Positive kernels for the spin-½ chain with Heisenberg couplings (1/3)^(r − 1) and short-range Heisenberg bonds

Each site n ∈ ℤ has a spin Sₙ of length ½ (ħ = 1), and

H = Σₙ Σᵣ J(r) Sₙ·Sₙ₊ᵣ + Σₙ [−0.25 Sₙ·Sₙ₊₁],

with J(r) = (1/3)^(r − 1) for every r ≥ 1. Bound the ground-state energy per site, e, with no cut-off on the range.

Bounds are rounded outwards (lower ones down, upper ones up), and each term of a lower bound, such as the self-energy, is rounded down. Gaps and percentages come from the printed numbers.

For a block of ℓ adjacent spins with total spin T, let Q(ℓ) = T² ≥ 0. Summed over positions, it holds each pair at distance r < ℓ with weight 2(ℓ − r), and each Sₙ² with weight ℓ. Since J = 1, 1/3, 1/9, 1/27, 1/81, 1/243, … is convex, the numbers a(ℓ) = [J(ℓ − 1) − 2J(ℓ) + J(ℓ + 1)]/2 are positive: a(4) = 2/81, a(5) = 2/243, a(6) = 2/729, a(7) = 2/2187, …. Per site, the sum of a(ℓ)Q(ℓ) over ℓ ≥ 4 is ½G(0) Sₙ² + Σᵣ G(r) Sₙ·Sₙ₊ᵣ, where G equals J for r ≥ 3 and continues inwards along a straight line, G(2) = 5/27, G(1) = 7/27 and G(0) = 1/3. G is called a positive kernel because this operator is nonnegative. Odd blocks have half-integer spin and Q ≥ 3/4, so it is even at least (3/4)[a(5) + a(7) + …] ≥ 0.0069.

Taking that operator out of H leaves J − G = 20/27 at r = 1 and 4/27 at r = 2, the short-range terms, and the self-energy −(1/6) Sₙ² = −1/8. Apart from that constant, this is the sum of the translates of

K = (53/216) (S₁·S₂ + S₂·S₃) + (4/27) S₁·S₃,

and so at least K's lowest level per site. The sectors of K begin at −5/24 ≈ −0.20833 for total spin ½ (2 multiplets) and 23/144 ≈ 0.160 for 3/2 (1). So e ≥ −0.2084 − 0.125 + 0.0069 = −0.3265.

A matrix-product state of bond dimension 24, with blocks of over 49 spins bounded piecewise by Cauchy–Schwarz, gives e ≤ −0.2890. It has ⟨Q(4)⟩ = 0.74, ⟨Q(5)⟩ = 0.82, ⟨Q(6)⟩ = 0.80, ⟨Q(7)⟩ = 0.85 and ⟨Q(12)⟩ = 0.88. Its Σ a(ℓ)[⟨Q(ℓ)⟩ − min Q(ℓ)] over 4 ≤ ℓ ≤ 49 is 0.0215, which is 57% of the gap from −0.2890 down to −0.3265.

Using only blocks with ℓ ≥ 6 gives G(0), …, G(4) ≈ 0.0535, 0.0453, 0.0370, 0.0288, 0.02058, so J − G ≈ 0.9547, 0.2963, 0.0823, 0.0165. Sharing each remaining term unevenly among its copies on five spins gives

K = 0.15 S₁·S₂ + 0.20235 S₂·S₃ + 0.20235 S₃·S₄ + 0.15 S₄·S₅ + 0.1 S₁·S₃ + 0.0963 S₂·S₄ + 0.1 S₃·S₅ + 0.04115 S₁·S₄ + 0.04115 S₂·S₅ + 0.0165 S₁·S₅.

The sectors of K begin at −0.2855 for total spin ½, −0.127 for 3/2 and 0.27495 for 5/2. So e ≥ −0.2855 − 0.0201 (self-energy) + 0.0007 (odd blocks) − 0.0001 (rounding of the couplings) = −0.305.

Below, couplings that fit in a cluster are bounded by minimizing over density matrices with equal left and right marginals. The longer ones are each set to their least value, −0.75 J(r), or absorbed in a kernel that equals J at those distances. It is the straight line, or an optimized one that may hold any squares of weighted sums of 25 adjacent spins and reweight the odd blocks. A gap is the distance to −0.2890 as a fraction of |e| ≈ 0.2890.

spins | ΣJ beyond the cluster | bond by bond | gap | straight line | gap | optimized | gap | its time
3 | 0.17 | −0.417 | 44% | −0.3264 | 13% | −0.32501 | 12% | 0.1 s
4 | 0.056 | −0.389 | 35% | −0.3264 | 13% | −0.32501 | 12% | 0.1 s
5 | 0.019 | −0.315 | 9.0% | −0.305 | 5.5% | −0.304 | 5.2% | 0.1 s
6 | 0.0062 | −0.312 | 8.0% | −0.305 | 5.5% | −0.304 | 5.2% | 0.2 s
7 | 0.0021 | −0.2982 | 3.2% | −0.2970 | 2.8% | −0.2969 | 2.7% | 0.4 s
8 | 0.00069 | −0.2977 | 3.0% | −0.2970 | 2.8% | −0.2969 | 2.7% | 0.3 s
9 | 0.00023 | −0.2941 | 1.8% | −0.2940 | 1.7% | −0.2940 | 1.7% | 0.7 s
10 | 0.000076 | −0.2941 | 1.8% | −0.2940 | 1.7% | −0.2940 | 1.7% | 5 s

Altogether −0.2940 ≤ e ≤ −0.2890. The lower bound comes from the table's optimized entry for nine spins, by a separate certificate that is not printed. On ten spins the treatment of the far bonds hardly matters. The kernels there, and the uncertified means of Sₙ·Sₙ₊ᵣ, are:

r | J | straight-line G | optimized G | mean with the optimized G | in the trial state
0 | – | 0.000390 | 0.000926 | – | –
1 | 1.0 | 0.000356 | 0.000812 | −0.444 | −0.432
2 | 0.33 | 0.000322 | 0.000745 | 0.151 | 0.132
3 | 0.11 | 0.000288 | 0.000663 | −0.125 | −0.097
4 | 0.037 | 0.000254 | 0.000577 | 0.092 | 0.062
5 | 0.012 | 0.000220 | 0.000489 | −0.099 | −0.052
6 | 0.0041 | 0.000186 | 0.000402 | 0.092 | 0.037
7 | 0.0014 | 0.000152 | 0.000315 | −0.125 | −0.033
8 | 0.00046 | 0.000119 | 0.000230 | 0.151 | 0.026
9 | 0.00015 | 0.000085 | 0.000152 | −0.444 | −0.023